Three different atoms in a one-dimensional trap

Atoms A, B and C of masses 3, 1 and 4 move on a continuous line, each in a harmonic trap with ħ = ω = 1. Pairs repel by gδ(x − x′), with g(AB) = 2, g(AC) = 5 and g(BC) = 0.5. E is the lowest level of odd parity of the internal motion, without the centre of mass's ½.

Bounds are rounded outwards (lower ones down, upper ones up). Gaps come from the printed numbers.

In mass-scaled coordinates this is a plane oscillator, where a pair of reduced mass μ makes a δ line of strength γ = g√μ: 2√(3/4) = 1.7321 for AB, 5√(12/7) = 6.5465 for AC and 0.5√(4/5) = 0.44721 for BC. Each ordering fills a wedge of angle φ, with cos²φ = (3/4) × (12/7)/3² = 1/7 (67.792°) for BAC, cos²φ = (3/4) × (4/5)/1² = 3/5 (39.232°) for ABC and cos²φ = (12/7) × (4/5)/4² = 3/35 (72.976°) for ACB. Free levels are 2, 2, 4, 4, 4, 4, 6, 6, …, and hard cores on all three pairs give 1 + 180°/72.976° in ACB, so 2 ≤ E ≤ 3.467.

In the free states with (1, 0) and (0, 1) quanta along and across AB, √π V = 1.7321 × [[1, 0], [0, 0]] + 6.5465 × [[1/7, 0.3499], [0.3499, 6/7]] + 0.44721 × [[3/5, −0.4899], [−0.4899, 2/5]] ≈ [[2.936, 2.072], [2.072, 5.790]], with eigenvalues 1.847 and 6.879, so first order estimates 2 + 1.847/√π = 3.042.

Weinstein weakens each line by letting it act on only n Hermite modes. With G their free resolvent, each negative eigenvalue of 1/γ + G(ε) is a level lifted above ε. Take ε = 2.6 and the mode x exp(−x²/2), which leaves 1.1 for the motion across. On one line G = Γ(−0.3)/2Γ(0.2) = −0.4712. Between lines whose directions differ by θ, √π G = Σⱼ C(2j, j) 4⁻ʲ cos²ʲ⁻¹θ (cos²θ − 2j sin²θ)/(2j + 2 − ε):
AB and AC, θ = 67.792°: √(1/7) × [−1/0.6 − (11/14)/1.4 − (69/392)/3.4 − (25/784)/5.4 − 0.00535/7.4 + …], so the whole series gives G = −0.4876
AB and BC, θ = 39.232°: √(3/5) × [−1/0.6 − (1/10)/1.4 − (9/40)/3.4 − (81/400)/5.4 − (2457/16000)/7.4 + …], so G = −0.8255
AC and BC, θ = 180° − 72.976°: −√(3/35) × [−1/0.6 − (61/70)/1.4 − (45/392)/3.4 − (243/19600)/5.4 − 0.00124/7.4 + …], so G = 0.3841.
On AB, AC and BC, 1/γ + G = [[0.5774 − 0.4712, −0.4876, −0.8255], [−0.4876, 0.1528 − 0.4712, 0.3841], [−0.8255, 0.3841, 2.2361 − 0.4712]], with eigenvalues −0.648, −0.022 and 2.22. Of two free levels under 2.6, none can stay, so E ≥ 2.6. At 2.65, [[0.188, −0.465, −0.771], [−0.465, −0.237, 0.367], [−0.771, 0.367, 1.846]] lifts one of two, too few.

Rayleigh–Ritz with polynomials in each wedge's polar coordinates gives upper bounds. Gaps are relative to the shift from 2, about 0.615.
n | trial functions | lower | upper | gap | time
1 | 6 | 2.60 | 2.72 | 20% | 60 ms
2 | 18 | 2.6146 | 2.6169 | 0.37% | 70 ms
4 | 60 | 2.61524 | 2.61538 | 0.023% | 90 ms
8 | 126 | 2.615340 | 2.615366 | 0.0042% | 0.13 s
16 | 270 | 2.6153596 | 2.6153643 | 0.00076% | 0.27 s
32 | 432 | 2.61536331 | 2.61536423 | 0.00015% | 0.71 s
So 2.61536331 ≤ E ≤ 2.61536423. Eight modes give 2.186 without AB (whose trial ⟨V⟩ is 0.132), 2.066 without AC (whose trial ⟨V⟩ is 0.023) and 2.374 without BC (whose trial ⟨V⟩ is 0.200).

The same methods enclose the other low levels of this symmetry.
level | free | bounds (lower at n = 8) | all cores hard
second | 2 | [3.128591, 3.128636] | 1 + 180°/67.792° ≈ 3.655 in BAC
third | 4 | [4.155542, 4.155546] | 3 + 180°/72.976° ≈ 5.467 in ACB
fourth | 4 | [4.565647, 4.565717] | 1 + 180°/39.232° ≈ 5.588 in ABC
fifth | 4 | [5.06053, 5.06070] | 3 + 180°/67.792° ≈ 5.655 in BAC
sixth | 4 | [5.255720, 5.255723] | 1 + 360°/72.976° ≈ 5.933 in ACB

Scaling all couplings:
g(AB), g(AC), g(BC) | lower at n = 16 | upper
0.2, 0.5, 0.05 | 2.0978673 | 2.0978674
1, 2.5, 0.25 | 2.3893393 | 2.3893408
4, 10, 1 | 2.8675434 | 2.8675529
20, 50, 5 | 3.299545 | 3.299559